A Delsarte–Yudin test of an extended cyclic code of length 7 and dimension 3 over GF(5) as a ground state of 1/(r² + 2) on S²⁷

N = 125 classical particles lie on the unit sphere in ℝ²⁸, and r is the chord between two. The energy E sums 1/(r² + 2) over all 7750 pairs, and E₀ is its minimum. The candidate is the sequences of length 6 over GF(5) that obey the linear recurrence with characteristic polynomial z³ + 3z² + 2z + 4, each followed by its sum, with each symbol replaced by a vertex of a regular simplex in ℝ⁴ centred at 0 and the whole vector normalized.

Bounds are rounded outwards (lower ones down, upper ones up). Unlike other decimals, differences from a bound (also as percentages) use its printed value.

Words that differ in w places have the inner product 1 − (5/28)w. The code is linear, and listing it gives each word's partners as 12 at w = 4, 48 at w = 5, 36 at w = 6, 28 at w = 7.

With t = x·y = 1 − r²/2, a pair has f(t) = 1/(4 − 2t). The zonal polynomials of S²⁷ are P₁ = t, P₂ = (28t² − 1)/27, P₃ = (10t³ − t)/9, P₄ = (320t⁴ − 60t² + 1)/261, … Decimals are calculated from unrounded values, and then rounded.
t | partners n | f | P₂ | P₃ | P₄
−1/4 | 28 | 2/9 | 1/36 | 1/96 | −1/174
−1/14 | 36 | 7/29 | −2/63 | 31/4116 | 562/208887
3/28 | 48 | 14/53 | −19/756 | −347/32928 | 1697/1253322
2/7 | 12 | 7/24 | 1/21 | −2/343 | −471/69629
So E/N = ½ Σ n f = 860167/55332. The candidate's structure factors S_k = 1 + Σ n P_k are S₁ = 0, S₂ = 0, S₃ = 8125/8232, S₄ = 6625/7203, so it's a 2-design. Any configuration's S_k are sums of squares, and for h = Σ c_k P_k,
2E/N = 125c₀ − h(1) + Σ n (f − h) + Σ_(k≥1) c_k S_k.
A bound needs h ≤ f and c₁, c₂, … ≥ 0.

Interpolating f at its own −1/4, −1/4, −1/14, −1/14, 3/28, 3/28, 2/7, 2/7 gives Newton coefficients 2/9, 8/81, 112/2349, 1568/68121, 43904/3610413, 0.006424353, 0.003747539, 0.002186064, and h = 0.2522902 + 0.1282538 P₁ + 0.06325363 P₂ + 0.03035655 P₃ + 0.01411809 P₄ + 0.006476109 P₅ + 0.00251594 P₆ + 0.001140831 P₇. It proves E₀/N ≥ 15.5189, and misses the candidate by (c₃S₃ + c₄S₄ + c₅S₅ + c₆S₆ + c₇S₇)/2 ≈ 0.027.

In an ideal 3-design, the 124 partners would have Σt = −1, Σt² = 97/28, Σt³ = −1. Gauss quadrature puts them at the roots of 896t² + 252t − 23, that is at −0.3538, 0.0726, with weights 23.45, 100.55. Let h touch f nearby. The divided differences of f at −1/3, −1/3, 0, 0 are
order 0: 3/14, 3/14, 1/4, 1/4
order 1: 9/98, 3/28, 1/8
order 2: 9/196, 3/56
order 3: 9/392
Newton's products expand as
t + 1/3 = 1/3 + P₁
(t + 1/3)² = 37/252 + (2/3) P₁ + (27/28) P₂
(t + 1/3)²t = 1/42 + (19/90) P₁ + (9/14) P₂ + (9/10) P₃
So h = 173/686 + (499/3920) P₁ + (81/1372) P₂ + (81/3920) P₃. The slack f − h = (9/392)(t + 1/3)²t²/(2 − t) is nonnegative on [−1, 1). Hence E₀/N ≥ (125c₀ − h(1))/2 = (125 × 173/686 − 45/98)/2, and
15.5320 ≤ E₀/N ≤ 15.5456.

These bounds differ by 0.0136, which is 14% of the 0.0964 saved over random positions. Of the slack, 0.5% comes from t = −1/4, 0.5% from t = −1/14, 4.8% from t = 3/28, 18.6% from t = 2/7 and 75.6% from S₃. The candidate is not a ground state: numerical descent reaches a verified E/N ≤ 15.5336, which is below the candidate's E/N by 0.0120, or 88% of the gap. So 15.5320 ≤ E₀/N ≤ 15.5336.

Lower degrees give 15.43 (degree 1, contacts at −0.008) and 15.510 (degree 2, contacts at −1, 0.02).